Lowest level of a dodecomino with free and hard walls

· · A · ·
B C D E ·
· F G H I
J K L · ·

In the union of these 12 unit squares, a particle has the energy ∫|∇ψ|² + ∮αψ², so that ∂ψ/∂n + αψ = 0 on the boundary. Here α = ∞ (hard, ψ = 0) along the left of F, the right of L and the right of A; and α = 0 (free, or Neumann) on every other wall. Bound the lowest eigenvalue λ, in the continuum. How does λ respond to a change of one wall?

Bounds are rounded outwards (lower ones down, upper ones up). Gaps come from the printed bounds.

Along a straight run of squares, the energy per unit probability is at least the lowest level of an interval with the same length and end coefficients.

direction | runs | length | α at the ends | level ≥
along x | A | 1 | 0, ∞ | 2.467
along x | BCDE | 4 | 0, 0 | 0
along x | FGHI | 4 | 0, ∞ | 0.154
along x | JKL | 3 | 0, ∞ | 0.274
along y | ADGL | 4 | 0, 0 | 0
along y | B, I, J | 1 | 0, 0 | 0
along y | CFK | 3 | 0, 0 | 0
along y | EH | 2 | 0, 0 | 0

No square's two runs are cheaper than B's, so slicing gives only λ ≥ 0.

From above, try a piecewise bilinear ψ with these corner values:

 ·  ·  1  0  ·  ·
 1  1  2  0  8  ·
 1  0  2  6 12 20
 1  0  2  0 15 19
 1  1  1  0  ·  ·

Summed over A to L, ∫|∇ψ|² = (16 + 4 + 16 + 96 + 448 + 24 + 96 + 756 + 238 + 4 + 10 + 16)/6 = 862/3 and ∫ψ² = (28 + 22 + 64 + 264 + 1744 + 48 + 264 + 2808 + 9916 + 22 + 40 + 28)/36 = 3812/9. So λ ≤ 1293/1906 ≤ 0.6784.

Hersch's method gives each shared edge its own number p, and adds p∫ψ² over that edge to the energy on one side and −p∫ψ² on the other, which changes nothing in total. Each square then separates into intervals with these Robin coefficients at their ends (α at walls), and λ is at least the lowest square's level. The table gives each interval's two coefficients and its ground state, with rounded constants and coordinates measured within the square, and adds up the exact levels, each rounded down.

square | x ends: ground state | y ends: ground state | level ≥
A | (0, ∞): cos(πx/2) | (−1.3, 0): cosh(1.45(1−y)) | 2.467 − 2.106 = 0.361
B | (0, 0.3): cos(0.522x) | (0, 0): 1 | 0.272
C | (−0.3, −0.1): cosh(0.652(1−x) − 0.15) | (0.9, 0): cos(0.827(1−y)) | −0.426 + 0.684 = 0.258
D | (0.1, −0.6): cosh(0.816x + 0.12) | (0, 1.3): cos(0.943y) | −0.667 + 0.889 = 0.222
E | (0.6, 0): cos(0.705(1−x)) | (−0.2, 0): cosh(0.463(1−y)) | 0.497 − 0.215 = 0.282
F | (∞, −0.2): sin(1.43x) | (−0.6, −0.9): cosh(1.32y − 0.49) | 2.050 − 1.746 = 0.304
G | (0.2, −0.6): cosh(0.772x + 0.26) | (1.2, 0): cos(0.918(1−y)) | −0.597 + 0.842 = 0.245
H | (0.6, −0.3): sin(0.330x + 0.50) | (0, 0.2): cos(0.433y) | 0.109 + 0.187 = 0.296
I | (0.3, 0): cos(0.522(1−x)) | (0, 0): 1 | 0.272
J | (0, 0.3): cos(0.522x) | (0, 0): 1 | 0.272
K | (−0.3, 0.1): cosh(0.496(1−x) + 0.20) | (0, 0.6): cos(0.705y) | −0.247 + 0.497 = 0.250
L | (−0.1, ∞): sin(1.50(1−x)) | (0, −1.2): cosh(1.37y) | 2.263 − 1.869 = 0.394

Hence λ ≥ 0.222, set by D. Subdividing tightens this. Each row below uses the optimal p on its grid for the lower bound, and Rayleigh–Ritz with piecewise biquadratic functions for the upper one. Graded parts grow as 1:3:5:… from both ends.

parts per side | numbers p | functions | lower | upper | gap/upper | time
1 | 14 | 60 | 0.275 | 0.519 | 47% | 5 ms
2 equal | 76 | 218 | 0.328 | 0.488 | 33% | 20 ms
4 graded | 344 | 822 | 0.384 | 0.457 | 16% | 30 ms
8 graded | 1456 | 3182 | 0.413 | 0.444 | 7.0% | 0.1 s
16 graded | 5984 | 12510 | 0.425 | 0.439 | 3.2% | 0.5 s

With a single wall changed, the same two methods give these enclosures of λ, for seven of the 16 walls.

wall | α | lower | upper
left of F | ∞ → 0 | 0.2389 | 0.2471
right of A | ∞ → 0 | 0.254 | 0.265
right of L | ∞ → 0 | 0.283 | 0.295
top of A | 0 → ∞ | 0.426 | 0.445
right of E | 0 → ∞ | 0.700 | 0.743
right of I | 0 → ∞ | 0.674 | 0.715
top of BC | 0 → ∞ | 0.454 | 0.470